Ising model on the fcc lattice, with J₁, J₃, J₄, J₅, J₆ and h

The infinite fcc lattice consists of the integer points (x, y, z) with x + y + z even, with metric R² = x² + y² + z². Each site has a spin σ = ±1, and H = Σ J σᵢσⱼ − Σ h σᵢ, counting each pair once, with couplings labelled by symmetry class.

class | R² | example | pairs per site
1 | 2 | (0,0,0) to (1,1,0) | 6
3 | 6 | (0,0,0) to (2,1,1) | 12
4 | 8 | (0,0,0) to (2,2,0) | 6
5 | 10 | (0,0,0) to (3,1,0) | 12
6 | 12 | (0,0,0) to (2,2,2) | 4

Bound the ground-state energy per site, E₀, for (J₁, J₃, J₄, J₅, J₆, h) = (6, −2, −1, 2, 1, 55), (8, 4, 2, 2, 1, 51), (20, 12, 7, 9, 22, 796) and (3, 1, 1, 3, 2, 153).

With spatial averages M = ⟨σ⟩ and C = ⟨σᵢσⱼ⟩, the energy per site is E = 6J₁C₁ + 12J₃C₃ + 6J₄C₄ + 12J₅C₅ + 4J₆C₆ − hM. An inequality that holds in every state of a small cluster can be averaged over all the cluster's symmetry images. That makes it a linear constraint on these moments in any configuration, periodic or not. Below, a, b, c, … are the values on a cluster's sites, in order, and brackets give the classes of their pairs. Each step adds a constraint that the last optimum violates, and minimizes E again. The steps were picked from a wider search, with the final certificate known.

For (6, −2, −1, 2, 1, 55), E = −55M + 36C₁ − 24C₃ − 6C₄ + 24C₅ + 4C₆. Term by term, E ≥ −149 at the moments (M, C₁, C₃, C₄, C₅, C₆) = (1, −1, 1, 1, −1, −1).
On the pair a (0,0,0), b (1,1,0) [in class 1], L₁ = ⟨(1−a)(1−b)⟩ = 1 − 2M + C₁ ≥ 0. It was −2 at the last optimum; now linear programming gives E ≥ −94 at (0, −1, 1, 1, −1, −1).
On the tetrahedron a (0,1,−1), b (0,0,0), c (3,1,0), d (1,2,1) [ab in class 1; ad, bd, cd in 3; ac, bc in 5], ⟨(a+b+c−d−1)²⟩ = 5 − 4M + 2C₁ − 6C₃ + 4C₅ ≥ 1, as the sum is odd, so L₂ = 2 − 2M + C₁ − 3C₃ + 2C₅ ≥ 0. It was −4; now E ≥ −62 at (0, −1, −1/3, 1, −1, −1).
On the regular tetrahedron a (0,0,0), b (1,1,0), c (1,0,1), d (0,1,1) [all pairs in class 1], ⟨(a+b+c+d−1)²⟩ = 5 − 8M + 12C₁ ≥ 1, so L₃ = 1 − 2M + 3C₁ ≥ 0. It was −2; now E ≥ −107/2 at (1/2, 0, −1/3, 1, −1, −1).
On (0,0,0), (3,1,0) [in class 5], L₄ = ⟨(1−a)(1−b)⟩ = 1 − 2M + C₅ ≥ 0. It was −1; now E ≥ −91/2 at (1/2, 0, 1/3, 1, 0, −1).
On (0,0,0), (2,2,2) [in class 6], L₅ = ⟨(1−a)(1−b)⟩ = 1 − 2M + C₆ ≥ 0. It was −1; now E ≥ −130/3 at (0, −1/3, −1/9, 1, −1, −1).
On the tetrahedron a (0,0,0), b (3,1,0), c (3,0,1), d (0,1,1) [ad, bc in 1; ab, ac, bd, cd in 5], ⟨(a+b+c+d−1)²⟩ = 5 − 8M + 4C₁ + 8C₅ ≥ 1, so L₆ = 1 − 2M + C₁ + 2C₅ ≥ 0. It was −4/3; now E ≥ −83/2 at (1/2, 0, 1/3, 1, 0, 0).
On the tetrahedron a (0,0,0), b (2,2,0), c (1,0,1), d (0,1,1) [ac, ad, cd in 1; bc, bd in 3; ab in 4], ⟨(a−b+c+d−1)²⟩ = 5 − 4M + 6C₁ − 4C₃ − 2C₄ ≥ 1, so L₇ = 2 − 2M + 3C₁ − 2C₃ − C₄ ≥ 0. It was −2/3; now E ≥ −75/2 at (1/2, 0, 1/3, 1/3, 0, 0).
The certificate is E + 75/2 = 4L₂ + (23/8)L₃ + (21/4)L₄ + 4L₅ + (43/8)L₆ + 6L₇, in which no term is negative. From above, a search of periodic cells suggests σ = −1 only where 2x + z ≡ 0 mod 4 (4-site cell, D0₂₂ order). Per cell 12 of 24, 16 of 48, 8 of 24, 24 of 48 and 8 of 16 pairs are antiparallel, which matches the optimum, so E₀ = −75/2.
Relative to the ordering energy (a uniformly random configuration’s energy minus this one’s), 75/2, the gap went 297%, 151%, 65%, 43%, 21%, 16%, 11%, 0, and dropping one constraint reopens it to 21% (L₂), 0.89% (L₃), 11% (L₅), 16% (L₆) or 11% (L₇). Dropping just L₄ costs nothing. The simpler choice of σ = −1 only where x − z ≡ 0 mod 3 (3-site cell) has moments (1/3, −1/9, 1/3, −1/9, 1/9, 1/3), so the certificate's nonzero terms are L₂ = 4/9, L₄ = 4/9, L₅ = 2/3, L₆ = 4/9 and L₇ = 4/9, and it lies 4·(4/9) + (21/4)·(4/9) + 4·(2/3) + (43/8)·(4/9) + 6·(4/9) = 71/6 above the lower bound.

For (8, 4, 2, 2, 1, 51), E = −51M + 48C₁ + 48C₃ + 12C₄ + 24C₅ + 4C₆. With L₁ to L₇, E ≥ −88 at (0, −1/3, −1, −1, −1/3, −1).
On the tetrahedron a (0,−1,−1), b (2,0,0), c (1,1,0), d (1,0,1) [bc, bd, cd in 1; ab, ac, ad in 3], ⟨(a+b+c+d−1)²⟩ = 5 − 8M + 6C₁ + 6C₃ ≥ 1, so L₈ = 2 − 4M + 3C₁ + 3C₃ ≥ 0. It was −2; now E ≥ −85 at (−1, −1, −1, −1, −1, −1).
On a (−1,0,−1), b (2,1,−1), c (1,−1,0), d (2,0,0), e (−1,1,0), f (0,2,0), g (0,−1,1), k (1,2,1), add these lines, whose means follow the arrows:
  −(a + b + c + d + e + f + g + k) → −8M
  ae + bd + cd + cg + ef + fk → 6C₁
  ac + af + ag + bc + bf + bk + dg + dk + eg + ek → 10C₃
  ce + df → 2C₄
  ab + ad + be + cf + ck + de + fg + gk → 8C₅
  ak + bg → 2C₆
Over 2⁸ states the least sum is −4, so L₉ = 2 − 4M + 3C₁ + 5C₃ + C₄ + 4C₅ + C₆ ≥ 0. It was −8; now E ≥ −41 at (−1, −1, −1, −1, 1/2, 1).
On a (1,0,−1), b (0,1,−1), c (1,−1,0), d (2,0,0), e (−1,1,0), f (0,2,0), g (0,−1,1), k (−1,0,1), l (2,1,1), m (1,2,1), o (0,0,2), p (1,1,2) [ab, ac, ad, be, bf, cd, cg, dl, ef, ek, fm, gk, go, ko, lm, lp, mp, op in 1; ae, af, ag, al, bc, bd, bk, bm, ck, cl, co, dg, dm, dp, eg, em, eo, fk, fl, fp, gp, kp, lo, mo in 3; ak, am, bg, bl, ce, cp, df, do, ep, fo, gl, km in 4; ao, ap, bo, bp, cf, cm, de, dk, el, fg, gm, kl in 5], ⟨(a+b+c+d+e+f+g+k+l+m+o+p−1)²⟩ = 13 − 24M + 36C₁ + 48C₃ + 24C₄ + 24C₅ ≥ 1, so L₁₀ = 1 − 2M + 3C₁ + 4C₃ + 2C₄ + 2C₅ ≥ 0. It was −5; now E ≥ −51/2 at (1/2, 0, 0, 0, 0, 0).
On the sites of L₁₀, ⟨(a+b+c+d+e+f+g+k+l+m+o+p−3)²⟩ = 21 − 72M + 36C₁ + 48C₃ + 24C₄ + 24C₅ ≥ 1, so L₁₁ = 5 − 18M + 9C₁ + 12C₃ + 6C₄ + 6C₅ ≥ 0. It was −4; now E ≥ −49/2 at (1/6, −2/9, −2/9, 2/9, 2/9, −2/3).
The certificate is E + 49/2 = 4L₃ + 4L₈ + 4L₉ + (13/4)L₁₀ + (1/4)L₁₁. Take σ = −1 only where 6x + z ≡ 0, 1, 2, 4, 10 mod 12 (12-site cell). Per cell 44 of 72, 88 of 144, 16 of 72, 80 of 144 and 16 of 48 pairs are antiparallel, and the moments are (1/6, −2/9, −2/9, 5/9, −1/9, 1/3), so E₀ = −49/2.
Relative to the ordering energy, 49/2, the gap went 259%, 247%, 67%, 4.1%, 0, and dropping one constraint reopens it to 12% (L₃), 38% (L₈), 31% (L₉), 62% (L₁₀) or 4.1% (L₁₁). The simpler choice of σ = −1 only where y ≡ 0 mod 2 (2-site cell, L1₀ order) has moments (0, −1/3, −1/3, 1, −1/3, 1), so the certificate's nonzero term is L₁₁ = 2, and it lies (1/4)·2 = 1/2 above the lower bound.

For (20, 12, 7, 9, 22, 796), E = −796M + 120C₁ + 144C₃ + 42C₄ + 108C₅ + 88C₆. With L₁ to L₁₁, E ≥ −514 at (1, 1, −1/3, 1/3, 1, 1).
On (0,0,0), (2,1,1) [in class 3], L₁₂ = ⟨(1−a)(1−b)⟩ = 1 − 2M + C₃ ≥ 0. It was −4/3; now E ≥ −3650/9 at (7/9, 5/9, 5/9, −1, 5/9, 5/9).
On (2,0,0), (0,2,0), (0,0,2) [all pairs in class 4], (a+b+c)² ≥ 1 gives L₁₃ = 1 + 3C₄ ≥ 0. It was −2; now E ≥ −1174/3 at (2/3, 1/3, 1/3, −1/3, 1/3, 1/3).
On a (1,0,−1), b (0,1,−1), c (1,−1,0), d (2,0,0), e (−1,1,0), f (0,2,0), g (0,−1,1), k (−1,0,1), l (0,0,2) [ab, ac, ad, be, bf, cd, cg, ef, ek, gk, gl, kl in 1; ae, af, ag, bc, bd, bk, ck, cl, dg, eg, el, fk in 3; ak, bg, ce, df, dl, fl in 4; al, bl, cf, de, dk, fg in 5], ⟨(a+b+c+d+e+f+g+k+l−6)²⟩ = 45 − 108M + 24C₁ + 24C₃ + 12C₄ + 12C₅ ≥ 1, so L₁₄ = 11 − 27M + 6C₁ + 6C₃ + 3C₄ + 3C₅ ≥ 0. It was −3; now E ≥ −363 at (1/2, 0, 0, 5/6, 0, 0).
On the sites of L₉, add:
  −5(a + b + c + d + e + f + g + k) → −40M
  ae + bd + cd + cg + ef + fk → 6C₁
  ac + af + ag + bc + bf + bk + dg + dk + eg + ek → 10C₃
  ce + df → 2C₄
  ab + ad + be + cf + ck + de + fg + gk → 8C₅
  ak + bg → 2C₆
Over 2⁸ states the least sum is −16, so L₁₅ = 8 − 20M + 3C₁ + 5C₃ + C₄ + 4C₅ + C₆ ≥ 0. It was −7/6; now E ≥ −5158/15 at (11/15, 7/15, 7/15, 3/5, 7/15, 7/15).
On the sites of L₁₀, ⟨(a+b+c+d+e+f+g+k+l+m+o+p−9)²⟩ = 93 − 216M + 36C₁ + 48C₃ + 24C₄ + 24C₅ ≥ 1, so L₁₆ = 23 − 54M + 9C₁ + 12C₃ + 6C₄ + 6C₅ ≥ 0. It was −2/5; now E ≥ −1028/3 at (2/3, 1/3, 4/9, 4/9, 1/3, 1/3).
The certificate is E + 1028/3 = 25L₁ + 6L₄ + 68L₅ + (4/3)L₁₄ + 20L₁₅ + 3L₁₆. Take σ = −1 only where 3y + 2z ≡ 0, 4 mod 12 (12-site cell). Per cell 24 of 72, 40 of 144, 20 of 72, 48 of 144 and 16 of 48 pairs are antiparallel, which matches the optimum, so E₀ = −1028/3.
Relative to the ordering energy, 1028/3, the gap went 50%, 18%, 14%, 5.9%, 0.35%, 0, and dropping one constraint reopens it to 0.54% (L₁), 0.15% (L₄), 38% (L₅), 0.097% (L₁₄), 5.9% (L₁₅) or 0.35% (L₁₆). For general couplings the multipliers are (h − 12J₃ − 30J₄ − 24J₅ − 8J₆)/2 on L₁, 6J₄ + 12J₅ − 12J₃ on L₄, 4J₄ + 4J₆ − 4J₃ on L₅, (12J₁ + 24J₄ + 24J₅ + 8J₆ − h)/3 on L₁₄, 4J₃ − 4J₄ on L₁₅ and (h − 12J₁ − 4J₃ − 14J₄ − 24J₅ − 8J₆)/6 on L₁₆. Varying h alone, the proof holds for 778 ≤ h ≤ 800.

For (3, 1, 1, 3, 2, 153), E = −153M + 18C₁ + 12C₃ + 6C₄ + 36C₅ + 8C₆. With L₁ to L₁₆, E ≥ −75 at (1, 1, 1, 2/3, 1, 1).
On (0,0,0), (2,2,0) [in class 4], L₁₇ = ⟨(1−a)(1−b)⟩ = 1 − 2M + C₄ ≥ 0. It was −1/3; now E ≥ −445/6 at (5/6, 2/3, 2/3, 2/3, 2/3, 2/3).
The certificate is E + 445/6 = (51/4)L₁ + (65/2)L₄ + 8L₅ + 5L₁₂ + (7/12)L₁₆ + (5/2)L₁₇. Take σ = −1 only where 3y + 2z ≡ 0 mod 12 (12-site cell). Per cell 12 of 72, 24 of 144, 12 of 72, 24 of 144 and 8 of 48 pairs are antiparallel, which matches the optimum, so E₀ = −445/6.
Relative to the ordering energy, 445/6, the gap went 1.1%, 0, and dropping one constraint reopens it to 1.3% (L₁), 10% (L₄), 20% (L₅), 1.1% (L₁₂), 0.52% (L₁₆) or 1.1% (L₁₇). As C₅ = 2/3 − (3/2)L₁ − 2L₁₂ + (1/6)L₁₆ − L₁₇, any configuration within ε of E₀ has 2/3 − (2/5)ε ≤ C₅ ≤ 2/3 + (2/7)ε.

The searches whose results were kept took 2 s.